Temple and Schur bounds for Cu₃Ni₂ as a 5-site fragment of the honeycomb lattice

Sites 1, 2, 3 are Cu²⁺ (s = 1/2); sites 4, 5 are Ni²⁺ (s = 1). H = Σ J Sᵢ·Sⱼ over 4 bonds (model values, cm⁻¹):
J = 80 on 2–4
J = 60 on 3–5
J = 40 on 3–4
J = 25 on 1–3
Bound E(S), the lowest energy of total spin S, and find the ground state's spin.

Bounds are rounded outwards (lower ones down, upper ones up), and the squared elements w and the terms of Schur's sum are rounded up. Errors and differences come from the printed numbers.

With S(…) summing spins, H is H₀ = 80 S₂·S₄ + 40 S(1,2,4,5)·S₃ plus V = −15 S₁·S₃ − 40 S₂·S₃ + 20 S₃·S₅. If S(2,4), S(1,2,4) and S(1,2,4,5) have spins a, b and c, H₀ has Kambe's levels ε = 40 a(a+1) − 20 c(c+1) + 20 S(S+1) − 125. Piece by piece,
  −15 S₁·S₃ ≥ −15×(1/2)×(1/2) = −3.75
  −40 S₂·S₃ ≥ −40×(1/2)×(1/2) = −10
  20 S₃·S₅ ≥ −20×(1/2)×(1 + 1) = −20
So V ≥ −3.75 − 10 − 20 = −33.75.

By Weyl, a sector's nth level is at least its nth ε − 33.75; ρ is this bound for n = 2. Its first Kambe state has ⟨H⟩ = η ≥ E, where each bond of V adds J × projection factors × the dot product of the groups it joins. V's squared elements w to other states follow from 6j symbols, and only nonzero ones are listed. Temple gives E ≥ η − Σw/(ρ − η) if η < ρ. The Schur complement gives E ≥ L if L < ρ and Σ w/(ε − 33.75 − L) ≤ η − L.

S = 3/2, 7 multiplets: (a, b, c) = (1/2, 1, 2) at ε = −140, (1/2, 0, 1) at −60, (1/2, 1, 1) at −60, (3/2, 1, 2) at −20, …
  η = −140 − 15×(1/4)×(−3/2) − 40×(−1/12)×(−3/2) + 20×(1/2)×(−3/2) = −154.375, and ρ = −93.75.
  To (1/2, 0, 1) at −60: w = (−3×15 − 40)²×5/288 < 125.5
  To (1/2, 1, 1) at −60: w = (−3×15 + 40 − 6×20)²×5/576 < 135.7
  To (3/2, 1, 2) at −20: w = 40²×1/32 = 50
  To (3/2, 2, 2) at −20: w = 40²×1/32 = 50
  To (3/2, 1, 1) at 60: w = 40²×5/288 < 27.78
  To (3/2, 2, 1) at 60: w = 40²×1/288 < 5.556
  Temple: E ≥ −154.375 − 394.536/60.625 ≥ −160.89.
  Schur: L = −159.48 works, as 125.5/65.73 + 135.7/65.73 + 50/105.73 + 50/105.73 + 27.78/185.73 + 5.556/185.73 ≤ 1.91 + 2.065 + 0.473 + 0.473 + 0.15 + 0.03 = 5.101 ≤ 5.105.

S = 1/2, 6 multiplets: (a, b, c) = (1/2, 0, 1) at ε = −120, (1/2, 1, 1) at −120, (1/2, 1, 0) at −80, (3/2, 1, 1) at 0, …
  η = −120 + 0 + 0 + 20×(−1) = −140. The lowest ε is degenerate, so Weyl's E ≥ −153.75 stands.

Diagonalization certifies −157.562 ≤ E(3/2) ≤ −157.561. Errors from that upper end, relative to η − E ≈ −154.375 + 157.561 = 3.186, with Schur and Ritz keeping the lowest Kambe states exactly:
  Weyl: ≥ −173.75 (508%)
  Temple: ≥ −160.89 (104%)
  1 state: ≥ −159.48 (60%), ≤ −154.375 (100%)
  3 states: ≥ −157.93 (12%), ≤ −156.77 (25%)
  5 states: ≥ −157.580 (0.60%), ≤ −157.469 (2.9%)
Second-order perturbation theory, −154.375 − 125.5/80 − 135.7/80 − 50/120 − 50/120 − 27.78/200 − 5.556/200 ≈ −158.64, is too low by 34% of η − E.

For other spins Weyl gives E(5/2) ≥ −73.75 from (1/2, 1, 2), E(7/2) ≥ 66.25 from (3/2, 2, 3). So S = 3/2 is lowest, by between −153.75 + 157.561 = 3.811 and −140 + 157.562 = 17.562 cm⁻¹.